24 strictly correlated electrons in a three-dimensional harmonic dot

In continuous three-dimensional space, 24 electrons have the angle-averaged density ρ of oscillator orbitals of unit length, with four internal states. By radial nodes and angular momentum, the occupations are 4 in (0, 0), 12 in (0, 1), 4 in (1, 0) and 4 in (0, 2). Pairs at distance d repel with w = 1/d. V is the least mean repulsion of any plan, a joint distribution of the 24 positions with density ρ.

Bounds on V and on integrals are rounded outwards (lower ones down, upper ones up), and percentages come from the printed numbers unless stated otherwise. The tangent's constant term is rounded down.

For a closed-form bound, project each position stereographically to a unit vector X in four dimensions, with r = 1.3 on the equator. Then 1/d = cc′/|X − X′| for c² = 2.6/(1.69 + r²). By its tangent in |X − X′|² near 1.45², 1/|X − X′| is at least 0.7064 + 0.328 X·X′. The pair sums are squares of Σc and ΣcX less self-terms, and a mean square is at least the squared mean. With ∫ρc ≥ 19.81, ∫ρc² ≤ 17.06 and |∫ρcX| ≥ 0.05, this gives V ≥ ½[0.7064(19.81² − 17.06) + 0.328(0.05² − 17.06)] ≥ 129.

Upper bounds. The mean number N(r) within r is 1, 2, … at r = 0.538, 0.699, 0.821, 0.923, 1.01, 1.10, 1.17, 1.25, 1.32, 1.38, 1.45, 1.51, 1.58, 1.64, 1.71, 1.78, 1.85, 1.93, 2.01, 2.10, 2.21, 2.35, 2.56. Cut ρ into 2400 thin shells of equal weight, deal them into 100 equally likely configurations, optimize each one's angles and rotate it at random. Placing electrons at N(r) = t, 1 + t, 2 + t, … for 0 < t < 1 gives V ≤ 143.001, the zigzag t, 2 − t, 2 + t, 4 − t, 4 + t, … gives 142.919, and annealing the deal gives 142.875 (13 s).

Lower bounds. Suppose w ≥ g = u(r) + u(r′) + Σ_{l≤L} K_l(r, r′) P_l(cos θ) at all radii and mutual angles θ, where each kernel K_l is positive semidefinite. Summed over all pairs and self-pairs, its term is a sum of squared multipole moments, which average at least those of ρ (zero for l > 0). So V ≥ 23∫ρu + ½∬ρρK₀ − ½Σ∫ρK_l(r, r). A semidefinite program finds g in 22 radial splines, and interval arithmetic checks it everywhere, lowering it slightly where needed. Gaps to the best plan are relative to its repulsion:
L | unknowns | V ≥ | gap | time | g at r = r′ = 1.5
0 | 253 | 98.454 | 31% | 5 s | 0.333
1 | 506 | 130.414 | 8.7% | 13 s | 0.471 + 0.222 cos θ
2 | 759 | 137.770 | 3.6% | 13 s | 0.515 + 0.285 cos θ + 0.103 P₂
3 | 1012 | 141.355 | 1.1% | 14 s | 0.547 + 0.346 cos θ + 0.177 P₂ + 0.073 P₃
4 | 1265 | 142.391 | 0.34% | 16 s | 0.563 + 0.377 cos θ + 0.219 P₂ + 0.108 P₃ + 0.036 P₄
6 | 1771 | 142.754 | 0.085% | 34 s | 0.576 + 0.403 cos θ + 0.257 P₂ + 0.144 P₃ + 0.068 P₄ + 0.024 P₅ + 0.005 P₆
8 | 2277 | 142.755 | 0.084% | 45 s | 0.575 + 0.403 cos θ + 0.257 P₂ + 0.144 P₃ + 0.068 P₄ + 0.024 P₅ + 0.005 P₆
Terms of g under 0.0005 in size are left out.

So 142.755 ≤ V ≤ 142.875. What follows is uncertified. In the best plan, multipole fluctuations account for 2% of the unrounded gap (l = 1), 4% (l = 2), 5% (l = 3), 6% (l = 4), 4% (l = 5) and 6% (l = 6). The rest is any other l, w − g on the plan's pairs, and discretization.

The bound's derivative approximates the Kantorovich potential v = δV/δρ; a trap −v would balance the repulsion. The last three columns are averages over the best plan, for an electron at r and for the count within r:
r | N(r) | ρ | v − v(3) | r² × outward force | distance to nearest neighbour | count's variance
0.3 | 0.19 | 1.6 | 9.62 | 0.15 | 0.95 | 0.2
0.45 | 0.61 | 1.5 | 9.30 | 0.51 | 0.96 | 0.2
0.84 | 3.18 | 1.1 | 8.02 | 2.75 | 1.0 | 0.9
1.1 | 6.04 | 0.83 | 6.93 | 5.36 | 1.0 | 1.1
1.3 | 8.76 | 0.68 | 6.03 | 7.75 | 1.1 | 2.9
1.4 | 10.25 | 0.62 | 5.57 | 8.98 | 1.1 | 1.9
1.6 | 13.33 | 0.48 | 4.66 | 11.34 | 1.2 | 2.0
1.8 | 16.31 | 0.35 | 3.80 | 13.52 | 1.2 | 2.4
2 | 18.88 | 0.23 | 3.00 | 15.37 | 1.4 | 1.2
2.2 | 20.88 | 0.14 | 2.27 | 16.87 | 1.4 | 0.6
2.7 | 23.39 | 0.026 | 0.739 | 19.39 | 1.7 | 0.4
3 | 23.83 | 0.0069 | 0 | 20.35 | 1.9 | 0.1

How closely the rounded series for g follow w at r = r′ = 1.5 (rounded and not yet lowered, they can slightly exceed it):
θ | w | L = 1 | L = 2 | L = 4 | L = 8
15° | 2.554 | 0.685 | 0.883 | 1.236 | 1.373
30° | 1.288 | 0.663 | 0.826 | 1.062 | 1.126
45° | 0.871 | 0.628 | 0.742 | 0.851 | 0.861
60° | 0.667 | 0.582 | 0.645 | 0.666 | 0.665
75° | 0.548 | 0.528 | 0.548 | 0.541 | 0.545
90° | 0.471 | 0.471 | 0.464 | 0.467 | 0.470
105° | 0.420 | 0.414 | 0.400 | 0.420 | 0.419
120° | 0.385 | 0.360 | 0.360 | 0.384 | 0.384
150° | 0.345 | 0.279 | 0.333 | 0.339 | 0.345
180° | 0.333 | 0.249 | 0.333 | 0.333 | 0.334

Each program's dual is a relaxed pair distribution. In any plan 24 + 2⟨Σ_{i<j} P_l(cos θ)⟩ is a mean square, but these distributions need to keep it nonnegative only for l ≤ L:
l | L = 1 | L = 2 | L = 4 | L = 8 | plan
1 | 0.1 | 0.1 | 0.2 | 0.2 | 0.1
2 | −247 | 1.1 | 0.2 | 0.5 | 0.6
3 | 57 | −252 | 1.4 | 0.5 | 1.0
4 | 221 | 206 | 9 | 10 | 10
5 | −17 | 17 | −98 | 4 | 5
6 | −132 | 185 | 149 | 4 | 7